Contact forces on a line: energy bounds for ABC with masses 1 : 1 : 6

Particles on a continuous line, at zero total momentum, have H = Σpᵢ²/2mᵢ − Σgᵢⱼ δ(xᵢ − xⱼ), with ħ = 1, masses m_A = 1, m_B = 1 and m_C = 6, and couplings g_AC = 2, g_BC = 1 and g_AB = 1, 2 or 5. Bound the bottom E of the spectrum of ABC, and test its stability.

Bounds given as decimals are rounded outwards (lower ones down, upper ones up), and decimal values of ε down. Percentages come from the printed numbers.

Pairs. If the kinetic energy is shared out as Σaᵢⱼpᵢⱼ², with pᵢⱼ conjugate to xᵢ − xⱼ, each attractive pair contributes at least −g²/4a. With μ the reduced mass, the naive a = 1/(4μ) drops the pairs' overall motion, and Hall and Post's a = (mᵢ + mⱼ)/(2μΣm) does not. Their optimized version also mixes spectators' momenta into each pᵢⱼ (particles are numbered alphabetically). Percentages are gaps to the best upper bound, relative to its size.
For g_AB = 1, the attractive pairs AB, AC and BC get a = (1/2, 7/24, 7/24) and E ≥ −1/2 − 24/7 − 6/7 = −67/14 (63%), or a = (1/4, 49/96, 49/96) and E ≥ −1 − 96/49 − 24/49 = −169/49 (18%). With p₁₂ = (p₁ − p₂)/2 + (8/45)p₃, p₁₃ = (p₁ − p₃)/2 − (5/19)p₂ and p₂₃ = (p₂ − p₃)/2 − (13/35)p₁, the shares can be a = (0.4123, 0.5345, 0.3639), rounded down, and E ≥ −3.165 (8.1%).
For g_AB = 2, the attractive pairs AB, AC and BC get a = (1/2, 7/24, 7/24) and E ≥ −2 − 24/7 − 6/7 = −44/7 (53%), or a = (1/4, 49/96, 49/96) and E ≥ −4 − 96/49 − 24/49 = −316/49 (57%). With p₁₂ = (p₁ − p₂)/2 + (4/33)p₃, p₁₃ = (p₁ − p₃)/2 − (3/19)p₂ and p₂₃ = (p₂ − p₃)/2 − (7/27)p₁, the shares can be a = (0.6297, 0.4764, 0.2845), rounded down, and E ≥ −4.566 (11%).
For g_AB = 5, the attractive pairs AB, AC and BC get a = (1/2, 7/24, 7/24) and E ≥ −25/2 − 24/7 − 6/7 = −235/14 (64%), or a = (1/4, 49/96, 49/96) and E ≥ −25 − 96/49 − 24/49 = −1345/49 (169%). With p₁₂ = (p₁ − p₂)/2 + (1/16)p₃, p₁₃ = (p₁ − p₃)/2 + (1/16)p₂ and p₂₃ = (p₂ − p₃)/2, the shares can be a = (0.8827, 0.3674, 0.1877), rounded down, and E ≥ −11.14 (9.0%).

Orderings. Cut space into the orderings of the particles, and split each contact's g into shares y and y′ for the two orderings that meet there. In one ordering, give the particles numbers u that step up by y from left to right. Completing the squares |∂ᵢΨ + 2mᵢuᵢΨ|², with Σmu shifted to 0, absorbs those shares and leaves the energy ε = −2[Σmu² − (Σmu)²/Σm], so E ≥ min ε. One choice is y = g/2. Another is Barta's, 2mᵢuᵢ = −∂ᵢ ln ψ for ψ = exp(−Σκᵢⱼ|xᵢ − xⱼ|) with κ = μg, and then ε is ψ's local energy. Mirror images are counted together.
For g_AB = 1, κ = 1/2 (AB), 12/7 (AC) and 6/7 (BC).
ordering | ε for y = g/2 | 2mu from ψ | its ε
ABC | −31/16 | −31/14, −5/14, 18/7 | −3.067
ACB | −39/16 | −31/14, 6/7, 19/14 | −3.434
BAC | −79/16 | −19/14, −17/14, 18/7 | −2.210
Halving is limited by BAC, where u = (0, 1/2, 3/2) and E ≥ −2[55/4 − (19/2)²/8] = −79/16 (69%). Barta's choice is limited by ACB, and gives E ≥ −3.434 (17%).
For g_AB = 2, κ = 1 (AB), 12/7 (AC) and 6/7 (BC).
ordering | ε for y = g/2 | 2mu from ψ | its ε
ABC | −4 | −19/7, 1/7, 18/7 | −208/49
ACB | −39/16 | −19/7, 6/7, 13/7 | −268/49
BAC | −31/4 | −13/7, −5/7, 18/7 | −124/49
Halving is limited by BAC, where u = (0, 1, 2) and E ≥ −2[25 − 13²/8] = −31/4 (89%). Barta's choice is limited by ACB, and gives E ≥ −268/49 (33%).
For g_AB = 5, κ = 5/2 (AB), 12/7 (AC) and 6/7 (BC).
ordering | ε for y = g/2 | 2mu from ψ | its ε
ABC | −247/16 | −59/14, 23/14, 18/7 | −10.79
ACB | −39/16 | −59/14, 6/7, 47/14 | −14.58
BAC | −343/16 | −47/14, 11/14, 18/7 | −6.50
Halving is limited by BAC, where u = (0, 5/2, 7/2) and E ≥ −2[319/4 − (47/2)²/8] = −343/16 (110%). Barta's choice is limited by ACB, and gives E ≥ −14.58 (43%).

Best shares. Maximizing min ε, with y + y′ ≥ g at each contact, is a convex problem, whose solution is rounded here. The last column compares its multipliers with the orderings' probabilities in the best one-term trial state, each rounded so that they add up to 1. For g_AB = 1:
ordering | y | ε | probability
ABC | 0.878, 0.411 | −2.939 | 0.232 / 0.226
ACB | 1.074, 0.589 | −2.942 | 0.456 / 0.435
BAC | 0.122, 0.926 | −2.938 | 0.312 / 0.339
So E ≥ −2.942, and with six decimals in y, E ≥ −2.940 (0.41%, 0.06 s).
For g_AB = 2:
ordering | y | ε | probability
ABC | 1.325, 0.23 | −4.146 | 0.266 / 0.260
ACB | 1.228, 0.77 | −4.150 | 0.431 / 0.384
BAC | 0.675, 0.772 | −4.149 | 0.303 / 0.356
So E ≥ −4.150, and with six decimals in y, E ≥ −4.149 (1.1%, 0.02 s).
For g_AB = 5:
ordering | y | ε | probability
ABC | 2.7, −0.34 | −10.36 | 0.325 / 0.333
ACB | 1.85, 1.34 | −10.38 | 0.352 / 0.287
BAC | 2.3, 0.15 | −10.36 | 0.323 / 0.380
So E ≥ −10.38, and with six decimals in y, E ≥ −10.37 (1.5%, 0.01 s).

Upper bounds. The state exp(−Σ c × gap between neighbours) is continuous if each rate c depends only on the two groups that the gap separates, and an ordering then has weight Π1/c, as does its mirror image.
For g_AB = 1, ψ has c = 31/14 (A|BC), 19/14 (B|AC) and 18/7 (C|AB), and the weighted mean of its unrounded ε gives E ≤ −2.911. Rates (2.1, 1.4, 2.7) give −2.921, and a sum of six such terms gives −2.928 (0.8 s).
For g_AB = 2, ψ has c = 19/7 (A|BC), 13/7 (B|AC) and 18/7 (C|AB), and the weighted mean of its ε gives E ≤ −4.034. Rates (2.6, 1.9, 2.8) give −4.074, and a sum of six such terms gives −4.104 (0.8 s).
For g_AB = 5, ψ has c = 59/14 (A|BC), 47/14 (B|AC) and 18/7 (C|AB), and the weighted mean of its unrounded ε gives E ≤ −9.96. Rates (4.1, 3.6, 3.1) give −10.11, and a sum of six such terms gives −10.22 (0.9 s).

Result. The same method bounds the fragments, whose energies are the break-up thresholds. For g_AB = 1, −2.940 ≤ E ≤ −2.928. The thresholds obey E(AC) ≥ −12/7, E(BC) ≥ −3/7 and E(AB) ≥ −1/4, so ABC is stable by at least 1.2. For g_AB = 2, −4.149 ≤ E ≤ −4.104. The thresholds obey E(AC) ≥ −12/7, E(AB) ≥ −1 and E(BC) ≥ −3/7, so ABC is stable by at least 2.3. For g_AB = 5, −10.37 ≤ E ≤ −10.22. The thresholds obey E(AB) ≥ −25/4, E(AC) ≥ −12/7 and E(BC) ≥ −3/7, so ABC is stable by at least 3.9.